When does a Dirac level dive? Critical couplings of the softened Coulomb field 1/√(r² + 0.0016)

In the continuum in three dimensions (ħ = c = 1, unit mass), the radial Dirac equations are G′ + κG/r = (1 + E − V)F and F′ − κF/r = (1 − E + V)G. Here V = −ζf, with f = 1/√(r² + 0.0016). For κ = −1, 1 and −2, bound the ζ at which the lowest level reaches the lower continuum, E = −1. Errors are relative to that ζ.

Bounds are rounded outwards (lower ones down, upper ones up). Errors come from the printed numbers.

At E = −1, eliminating F leaves the form ∫[(G′ + κG/r)²/(ζf) + (2 − ζf)G²] dr, which is positive until the level dives. Completing the square with any y(r) gives ζ ≥ inf L, where L = (2 + y′ − 2κy/r)/((1 + y²)f). Setting the form to zero for a trial G, with averages in G², gives ζ ≤ (1 + √(1 + PK))/P, with P = ⟨f⟩ and K = ⟨(G′/G + κ/r)²/f⟩. From a simple start, and with coefficients from convex optimization, each step adds the term that does best and can be rounded and proved in interval arithmetic, with near ties going to the shorter formula. A few of the others, picked by rank, are compared with it, using unrounded and uncertified optima. The tables give L at a few radii, the lower bound's error, and the time to round and prove it. Errors are measured from the middle of a validated node count's interval.

Take κ = −1.
1. With y = 0.9, L = (2 + 1.8/r)/(1.81f) ≥ 1.18, tightest at r ≈ 0.11.
2. Adding ln(1 + 50r) removes 89% of the error. That gain would be 99% as large with 1/(0.2 + r) and 55% with r/(0.0004 + r²). The constant drops out. With y = 0.42 ln(1 + 50r), y′ + 2y/r = 0.84 ln(1 + 50r)/r + 21/(1 + 50r) and L ≥ 1.412, tightest at r ≈ 0.12.
3. Adding r/√(0.0004 + r²) removes 66% of the error. That gain would be 88% as large with r/(0.02 + r) and 8.7% with r/(0.04 + r²). With y = 0.47 ln(1 + 50r) − 0.122r/√(0.0004 + r²), y′ + 2y/r = 0.94(ln(1 + 50r)/r + 25/(1 + 50r)) − 6.1(3 + 5000r²)/(1 + 2500r²)^(3/2) and L ≥ 1.431, tightest at r ≈ 0.058 and 0.38.
4. Adding r/(0.2 + r) removes 86% of the error. That gain would be 77% as large with r e^(−2r) and under 1% with a constant. With y = 0.72 ln(1 + 50r) − 0.273r/√(0.0004 + r²) − 0.9019r/(0.2 + r), y′ + 2y/r = 1.44 ln(1 + 50r)/r + 36/(1 + 50r) − 13.65(3 + 5000r²)/(1 + 2500r²)^(3/2) − 4.5095(3 + 10r)/(1 + 5r)² and L ≥ 1.4394, tightest at r ≈ 0.025, 0.12 and 0.37.
A node count gives 1.44071 < ζ < 1.44072.
step | L(0.02) | L(0.063) | L(0.15) | L(0.37) | L(1) | error | time
1 | 2.27 | 1.26 | 1.20 | 1.41 | 2.10 | 18% | 20 ms
2 | 1.716 | 1.431 | 1.413 | 1.430 | 1.534 | 2.0% | 30 ms
3 | 1.5034 | 1.4313 | 1.4409 | 1.4315 | 1.4872 | 0.67% | 80 ms
4 | 1.4415 | 1.4399 | 1.4395 | 1.4394 | 1.4540 | 0.091% | 0.1 s
G = r e^(−7.5r) has P ≈ 6.57179 and K = ⟨7.5²/f⟩ ≈ 11.5618, so ζ ≤ 1.488 (3.3%). G = r² e^(−12r^(1/3)) has P ≈ 5.55641 and K = ⟨(1/r − 4/r^(2/3))²/f⟩ ≈ 8.73666, so ζ ≤ 1.4468 (0.42%).

Take κ = 1.
1. With y = −0.9, L = (2 + 1.8/r)/(1.81f) ≥ 1.18, tightest at r ≈ 0.11.
2. Adding 1/√r removes 87% of the error. That gain would be 92% as large with r/(0.05 + r). With y = 0.5 − 0.47/√r, y′ − 2y/r = −1/r + 1.175/r^(3/2) and L ≥ 1.559, tightest at r ≈ 0.056 and 0.32.
3. Adding e^(−10r) removes 58% of the error. That gain would be 99% as large with 1/(0.05 + r). With y = 0.96 − 0.724/√r + 0.99e^(−10r), y′ − 2y/r = −1.92/r + 1.81/r^(3/2) − 1.98(1/r + 5)e^(−10r) and L ≥ 1.591, tightest at r ≈ 0.038, 0.21 and 0.50.
A node count gives 1.61461 < ζ < 1.61462.
step | L(0.02) | L(0.054) | L(0.12) | L(0.29) | L(0.9) | error | time
1 | 2.27 | 1.31 | 1.19 | 1.33 | 1.99 | 27% | 20 ms
2 | 1.832 | 1.562 | 1.600 | 1.562 | 2.041 | 3.4% | 60 ms
3 | 1.672 | 1.608 | 1.614 | 1.597 | 1.722 | 1.5% | 0.1 s
G = r² e^(−11r) has P ≈ 5.23670 and K = ⟨(3/r − 11)²/f⟩ ≈ 12.3086, so ζ ≤ 1.74 (7.8%). G = r³ e^(−16r^(1/3)) has P ≈ 4.50766 and K = ⟨(4/r − 16/(3r^(2/3)))²/f⟩ ≈ 8.61185, so ζ ≤ 1.6218 (0.44%).

Take κ = −2.
1. With y = 0.9, L = (2 + 3.6/r)/(1.81f) ≥ 2.22, tightest at r ≈ 0.14.
2. Adding ln(1 + 50r) removes 95% of the error. That gain would be 95% as large with 1/(0.2 + r). The constant drops out. With y = 0.4084 ln(1 + 50r), y′ + 4y/r = 1.6336 ln(1 + 50r)/r + 20.42/(1 + 50r) and L ≥ 2.431, tightest at r ≈ 0.090 and 0.48.
3. Adding r e^(−50r) removes 68% of the error. That gain would be 35% as large with r/√(0.01 + r²). With y = 0.4053 ln(1 + 50r) − 7.4r e^(−50r), y′ + 4y/r = 0.8106(2 ln(1 + 50r)/r + 25/(1 + 50r)) + (370r − 37)e^(−50r) and L ≥ 2.4384, tightest at r ≈ 0.12 and 0.43.
A node count gives 2.44180 < ζ < 2.44181.
step | L(0.04) | L(0.088) | L(0.18) | L(0.37) | L(0.9) | error | time
1 | 2.88 | 2.29 | 2.24 | 2.41 | 2.99 | 9.1% | 10 ms
2 | 2.527 | 2.432 | 2.440 | 2.433 | 2.456 | 0.44% | 40 ms
3 | 2.4430 | 2.4404 | 2.4415 | 2.4393 | 2.4683 | 0.14% | 90 ms
G = r² e^(−12r) has P ≈ 5.66879 and K = ⟨12²/f⟩ ≈ 30.6706, so ζ ≤ 2.510 (2.8%). G = r³ e^(−17r^(1/3)) has P ≈ 5.30268 and K = ⟨(1/r − 17/(3r^(2/3)))²/f⟩ ≈ 26.8334, so ζ ≤ 2.4460 (0.17%).

The local and trial bounds alone prove that κ = −1 dives before κ = 1, and prove that κ = 1 dives before κ = −2. With ζ = Z/137, they put the critical charge for κ = −1 between 197.1 and 198.3.